First stop band of a dielectric stack of three layers

An infinite stack of period 1 has thicknesses d = 0.1, 0.4 and 0.5 and permittivities ε = 16, 12 and 3. Let ν be the period over the vacuum wavelength, and λ = (2πν)². At normal incidence −(p u′)′ = λ w u, with p = 1 and w = ε. Bound the edges ν₁ and ν₂ of the first gap.

Bounds are rounded outwards (lower ones down, upper ones up). Percentages come from the printed numbers, and those after “at least” are rounded down.

The edges are the two lowest antiperiodic eigenvalues λⱼ = 1/xⱼ, and by Hadamard's theorem the period's transfer matrix has (2 + tr T)/4 = Π(1 − λxⱼ). A layer with r = d/p, m = wd and φ² = λrm multiplies (u, pu′) by [[cos φ, r sin φ/φ], [−λm sin φ/φ, cos φ]]. The running product T is a power series with exact rational coefficients, shown here cut short and rounded:

through layer | r | m | T₁₁ | T₁₂ | T₂₁ | T₂₂
1 | 0.1 | 1.6 | 1 − 0.08λ + 0.0010667λ² | 0.1 − 0.0026667λ | −1.6λ + 0.042667λ² | 1 − 0.08λ + 0.0010667λ²
2 | 0.4 | 4.8 | 1 − 1.68λ + 0.45333λ² | 0.5 − 0.25867λ | −6.4λ + 3.4987λ² | 1 − 1.52λ + 0.39787λ²
3 | 0.5 | 1.5 | 1 − 5.255λ + 3.2561λ² | 1 − 1.2687λ | −7.9λ + 8.6062λ² | 1 − 2.645λ + 1.4731λ²

The full, unrounded product has
(2 + tr T)/4 ≈ 1 − 1.975 λ + 1.182290 λ² − 0.2785389 λ³ + 0.03503953 λ⁴ − 0.002739818 λ⁵ + …

The xⱼ are the Green's operator's eigenvalues, all positive, and Newton's identities give its traces sₙ = Σ xⱼⁿ:
s₁ = Σr Σm/4 = 1×7.9/4 = 1.975
s₂ ≈ 1.975 s₁ − 1.182290 × 2 ≈ 1.536045
s₃ ≈ 1.975 s₂ − 1.182290 s₁ + 0.2785389 × 3 ≈ 1.534283
s₄ ≈ 1.975 s₃ − 1.182290 s₂ + 0.2785389 s₁ − 0.03503953 × 4 ≈ 1.624114
s₅ ≈ 1.975 s₄ − 1.182290 s₃ + 0.2785389 s₂ − 0.03503953 s₁ + 0.002739818 × 5 ≈ 1.766002

Since x₁ ≤ s₁, ν₁ ≥ 0.113 (Lyapunov, Krein). The ratio sₙ/sₙ₋₁ bounds x₁ from below, being a weighted mean of the xⱼ. Likewise the roots of (s₃ − xs₂)(s₅ − xs₄) = (s₄ − xs₃)² are Ritz values, and bound x₁ and x₂ from below. From these s₂ to s₅, x² − 1.56949x + 0.510354 ≈ 0, so x₁ ≥ 1.1095 and x₂ ≥ 0.459. Each leaves less of s₅ for the other: x₁⁵ + x₂⁵ ≤ s₅, with x₂ ≤ x₁, gives x₁ ≤ 1.1179 and x₂ ≤ 0.611. The exact traces confirm all four. Without rounding, in terms of ν = 1/(2π√x), and ending at other traces, against a true gap of about 0.0686261 (uncertified, from the roots of 2 + tr T):

last trace | ν₁ | ν₂ | share of the gap proved
1 | ≥ 0.113 | ≥ 0.160 | none
2 | [0.142, 0.181] | ≥ 0.170 | none
3 | [0.148, 0.160] | ≥ 0.176 | 23.3%
4 | [0.1498, 0.1537] | [0.185, 0.360] | 45.6%
5 | [0.15053, 0.15110] | [0.203, 0.235] | 75.6%
6 | [0.150690, 0.150736] | [0.2158, 0.2215] | 94.8%
7 | [0.1507040, 0.1507073] | [0.21875, 0.21964] | 99.1%
8 | [0.1507050, 0.1507053] | [0.21924, 0.21938] | 99.9%
9 | [0.1507050, 0.1507052] | [0.219318, 0.219339] | 99.98%

Nine traces take 15 ms and forbid 0.1507052 < ν < 0.219318, a band 37% as wide as its central frequency. By their upper bounds, the two edges supply at least 56% and 26% of s₁, and 90% and 9.5% of s₃. The travel time is Σ√(rm) ≈ 0.4000 + 1.386 + 0.8660, so Bragg's condition gives ν ≈ 0.189, inside the gap.